Envelope bounds from Coulomb and oscillator tangents

(a) A particle in four dimensions has H = −∇² + V with V = r^(3/2) + 4√r (ħ²/2m = 1). E(n, ℓ) is the level with n radial nodes and angular momentum ℓ. Enclose E(0, 0), E(0, 1) and E(0, 2).
(b) As in (a), with V = 2r^(3/2) + 4√r.
(c) As in (a), with V = 8r^(3/2) + 4√r.

Bounds are rounded outwards (lower ones down, upper ones up). Percentage gaps come from the rounded numbers as printed.

(a) Here V′ = 3√r/2 + 2/√r, and
  (r²V′)′ = 15r^(3/2)/4 + 3√r ≥ 0
  (V′/r)′ = −3/(4r^(3/2)) − 3/r^(5/2) ≤ 0
So V is convex in −1/r and concave in r². It lies above each tangent A − Z/r, with levels A − Z²/(2n + 2ℓ + 3)², and below each tangent B + ω²r², with levels B + ω(4n + 2ℓ + 4).

E(0, 0). The best Coulomb contact solves r³V′ = 9/2, near r = 1.09. At r = 289/256, Z = r²V′ = 9290483/2097152 and A = V + rV′ = 76789/8192, so E ≥ 76789/8192 − (9290483/6291456)² > 7.19. For the oscillator r³V′ = 8 near 1.32. At r = 36/25, ω² = V′/(2r) = 65/54 and B = V − rV′/2 = 504/125, so E ≤ 504/125 + 4√(65/54) < 8.43.

E(0, 1). The best Coulomb contact solves r³V′ = 25/2, near r = 1.53. At r = 25/16, Z = r²V′ = 17375/2048 and A = V + rV′ = 1585/128, so E ≥ 1585/128 − (3475/2048)² > 9.50. For the oscillator r³V′ = 18 near 1.73. At r = 16/9, ω² = V′/(2r) = 63/64 and B = V − rV′/2 = 124/27, so E ≤ 124/27 + 6√(63/64) = 124/27 + 9√7/4 < 10.55.

E(0, 2). The best Coulomb contact solves r³V′ = 49/2, near r = 1.91. At r = 49/25, Z = r²V′ = 84721/6250 and A = V + rV′ = 763/50, so E ≥ 763/50 − (12103/6250)² > 11.51. For the oscillator r³V′ = 32 near 2.08. At r = 49/25, ω² = V′/(2r) = 1235/1372 and B = V − rV′/2 = 2443/500, so E ≤ 2443/500 + 8√(1235/1372) < 12.48.

The bounds, and their gap as a share of the state's kinetic energy, are
level | lower | upper | numerical (uncertified) | kinetic energy (uncertified) | gap
E(0, 0) | 7.19 | 8.43 | 8.107 | 2.22 | 56%
E(0, 1) | 9.50 | 10.55 | 10.297 | 2.95 | 36%
E(0, 2) | 11.51 | 12.48 | 12.251 | 3.64 | 27%

(b) Here V′ = 3√r + 2/√r, and
  (r²V′)′ = 15r^(3/2)/2 + 3√r ≥ 0
  (V′/r)′ = −3/(2r^(3/2)) − 3/r^(5/2) ≤ 0
So V is convex in −1/r and concave in r².

E(0, 0). The best Coulomb contact solves r³V′ = 9/2, near r = 0.967. At r = 1, Z = r²V′ = 5 and A = V + rV′ = 11, so E ≥ 11 − (5/3)² = 74/9 > 8.22. For the oscillator r³V′ = 8 near 1.16. At r = 81/64, ω² = V′/(2r) = 1484/729 and B = V − rV′/2 = 4185/1024, so E ≤ 4185/1024 + 4√(1484/729) < 9.80.

E(0, 1). The best Coulomb contact solves r³V′ = 25/2, near r = 1.34. At r = 49/36, Z = r²V′ = 25039/2592 and A = V + rV′ = 3227/216, so E ≥ 3227/216 − (25039/12960)² > 11.20. For the oscillator r³V′ = 18 near 1.50. At r = 25/16, ω² = V′/(2r) = 214/125 and B = V − rV′/2 = 605/128, so E ≤ 605/128 + 6√(214/125) < 12.58.

E(0, 2). The best Coulomb contact solves r³V′ = 49/2, near r = 1.65. At r = 169/100, Z = r²V′ = 1553279/100000 and A = V + rV′ = 3757/200, so E ≥ 3757/200 − (221897/100000)² > 13.86. For the oscillator r³V′ = 32 near 1.80. At r = 16/9, ω² = V′/(2r) = 99/64 and B = V − rV′/2 = 140/27, so E ≤ 140/27 + 8√(99/64) = 140/27 + 3√11 < 15.14.

The bounds, and their gap as a share of the state's kinetic energy, are
level | lower | upper | numerical (uncertified) | kinetic energy (uncertified) | gap
E(0, 0) | 8.22 | 9.80 | 9.450 | 2.87 | 55%
E(0, 1) | 11.20 | 12.58 | 12.295 | 3.91 | 35%
E(0, 2) | 13.86 | 15.14 | 14.887 | 4.88 | 26%

(c) Here V′ = 12√r + 2/√r, and
  (r²V′)′ = 30r^(3/2) + 3√r ≥ 0
  (V′/r)′ = −6/r^(3/2) − 3/r^(5/2) ≤ 0
So V is convex in −1/r and concave in r².

E(0, 0). The best Coulomb contact solves r³V′ = 9/2, near r = 0.712. At r = 25/36, Z = r²V′ = 3875/648 and A = V + rV′ = 895/54, so E ≥ 895/54 − (3875/1944)² > 12.6. For the oscillator r³V′ = 8 near 0.846. At r = 81/100, ω² = V′/(2r) = 5860/729 and B = V − rV′/2 = 2079/500, so E ≤ 2079/500 + 4√(5860/729) < 15.5.

E(0, 1). The best Coulomb contact solves r³V′ = 25/2, near r = 0.967. At r = 1, Z = r²V′ = 14 and A = V + rV′ = 26, so E ≥ 26 − (14/5)² = 454/25 > 18.1. For the oscillator r³V′ = 18 near 1.08. At r = 1, ω² = V′/(2r) = 7 and B = V − rV′/2 = 5, so E ≤ 5 + 6√7 < 20.9.

E(0, 2). The best Coulomb contact solves r³V′ = 49/2, near r = 1.18. At r = 121/100, Z = r²V′ = 549703/25000 and A = V + rV′ = 1661/50, so E ≥ 1661/50 − (78529/25000)² > 23.3. For the oscillator r³V′ = 32 near 1.28. At r = 49/36, ω² = V′/(2r) = 1980/343 and B = V − rV′/2 = 721/108, so E ≤ 721/108 + 8√(1980/343) < 25.9.

The bounds, and their gap as a share of the state's kinetic energy, are
level | lower | upper | numerical (uncertified) | kinetic energy (uncertified) | gap
E(0, 0) | 12.6 | 15.5 | 15.03 | 5.43 | 53%
E(0, 1) | 18.1 | 20.9 | 20.44 | 7.61 | 37%
E(0, 2) | 23.3 | 25.9 | 25.49 | 9.66 | 27%